Anisotropic chiral Rabi model: lowest level of a sector

A doublet (σz = ±1, σ₊ = σ₋† = |↑⟩⟨↓|) couples to untruncated oscillators a and b. In units of a's quantum,
H = a†a + 0.75b†b + σz + 1.5(aσ₊ + a†σ₋) + (b†σ₊ + bσ₋).
Enclose the lowest energy E among the states that H connects to |0,0,↓⟩ (no quanta in a, none in b).

Bounds are rounded outwards (lower ones down, upper ones up). Gaps, misses and percentage errors come from the printed numbers.

aσ₊ annihilates |0,0,↓⟩, and b†σ₊ and a†σ₋ alternately generate |0,0,↓⟩, |0,1,↑⟩, |1,1,↓⟩, |1,2,↑⟩, |2,2,↓⟩, …. In this chain d(n) = ⟨n|H|n⟩ and β(n) = ⟨n−1|H|n⟩², counting sites from 0.
|j,j,↓⟩: d(2j) = j + 0.75j − 1 = 1.75j − 1, β(2j) = 2.25j.
|j,j+1,↑⟩: d(2j+1) = j + 0.75(j+1) + 1 = 1.75j + 1.75, β(2j+1) = j+1.
Thus d = −1, 1.75, 0.75, 3.5, 2.5, 5.25, 4.25, 7, … and β = 0, 1, 2.25, 2, 4.5, 3, 6.75, 4, ….

For any weight q > 0, a link can lower the energy by at most qψ(n)² + (β/q)ψ(n−1)², by a completed square. So H ≥ diag R, with R(n) = d(n) − q(n) − β(n+1)/q(n+1) and q(0) = 0. The weights q(2j) = 1.5j and q(2j+1) = 1.6(j+1) give
R(2j) = 1.75j − 1 − 1.5j − 0.625 = 0.25j − 1.625,
R(2j+1) = 1.75j + 1.75 − 1.6(j+1) − 1.5 = 0.15j − 1.35.
So R = −1.625, −1.35, −1.375, −1.2, −1.125, … and E ≥ R(0) = −1.625.

Now keep sites 0 to 6 exact. For the tail, q(2j) = 1.25j and q(2j+1) = 1.25(j+1) give
R(2j) = 1.75j − 1 − 1.25j − 0.8 = 0.5j − 1.8,
R(2j+1) = 1.75j + 1.75 − 1.25(j+1) − 1.8 = 0.5j − 1.3.
Beyond site 6, R(n) ≥ R(7) = 0.2 ≥ x = −1.513, so there the pivots of H − x, eliminated inwards by p(n) = d(n) − x − β(n+1)/p(n+1), are at least q(n). From q(7) = 5, rounding down:
p(6): 5.763 − 4/5 → 4.963
p(5): 6.763 − 6.75/4.963 → 5.402
p(4): 4.013 − 3/5.402 → 3.457
p(3): 5.013 − 4.5/3.457 → 3.711
p(2): 2.263 − 2/3.711 → 1.724
p(1): 3.263 − 2.25/1.724 → 1.957
p(0): 0.513 − 1/1.957 → 0.002
All are positive, so E ≥ −1.513. The state ψ = (50, −26, 22, −8, 5, −2, 1) has Σψ² = 3754 and Σdψ² = −2500 + 1183 + 363 + 224 + 62.5 + 21 + 4.25 = −642.25, and the links subtract 2(1300√1 + 572√2.25 + 176√2 + 40√4.5 + 10√3 + 2√6.75) ≥ 5028.5, so ⟨H⟩ ≤ (−642.25 − 5028.5)/3754 ≤ −1.51.

The coupling lowers the level by S = d(0) − E ≈ 0.511. Each row is a separate certificate, whose pivots keep more digits than the worked ones.
last site kept | lower (pivots) | upper (chain cut there) | gap/S | time
1 | −1.64 | −1.32 | 0.63 | 3 ms
2 | −1.554 | −1.457 | 0.19 | 2 ms
4 | −1.5135 | −1.5082 | 0.010 | 3 ms
6 | −1.51149 | −1.51134 | 2.9e-4 | 4 ms
8 | −1.5114363 | −1.5114342 | 4.1e-6 | 3 ms
10 | −1.511435592 | −1.511435573 | 3.7e-8 | 4 ms

The bound −1.625 misses by 22% of S, of which 82% is ⟨R⟩ − R(0) and 18% the dropped squares. Uncertified, ⟨a†a⟩ ≈ 0.168, ⟨b†b⟩ ≈ 0.362 and ⟨σz⟩ ≈ −0.612.

Second-order perturbation theory about site 0 gives −1 − 1/2.75 ≈ −1.3636, which is too high by 29% of S. Fourth order adds (1/2.75²)(1/2.75 − 2.25/1.75) ≈ −0.1219, and the sum, −1.4855, is too high by 5.1% of S.

With the couplings scaled by λ, new round weights, and the miss and S taken from each row's upper bound:
λ | bound from the least R | E | its miss/S
0.25 | −1.0500 | [−1.0233, −1.0232] | 116%
0.5 | −1.2000 | [−1.0991, −1.0990] | 102%
1.5 | −2.875 | [−2.498, −2.497] | 25%
2 | −5.000 | [−4.028, −4.027] | 32%
3 | −12.55 | [−8.48, −8.47] | 55%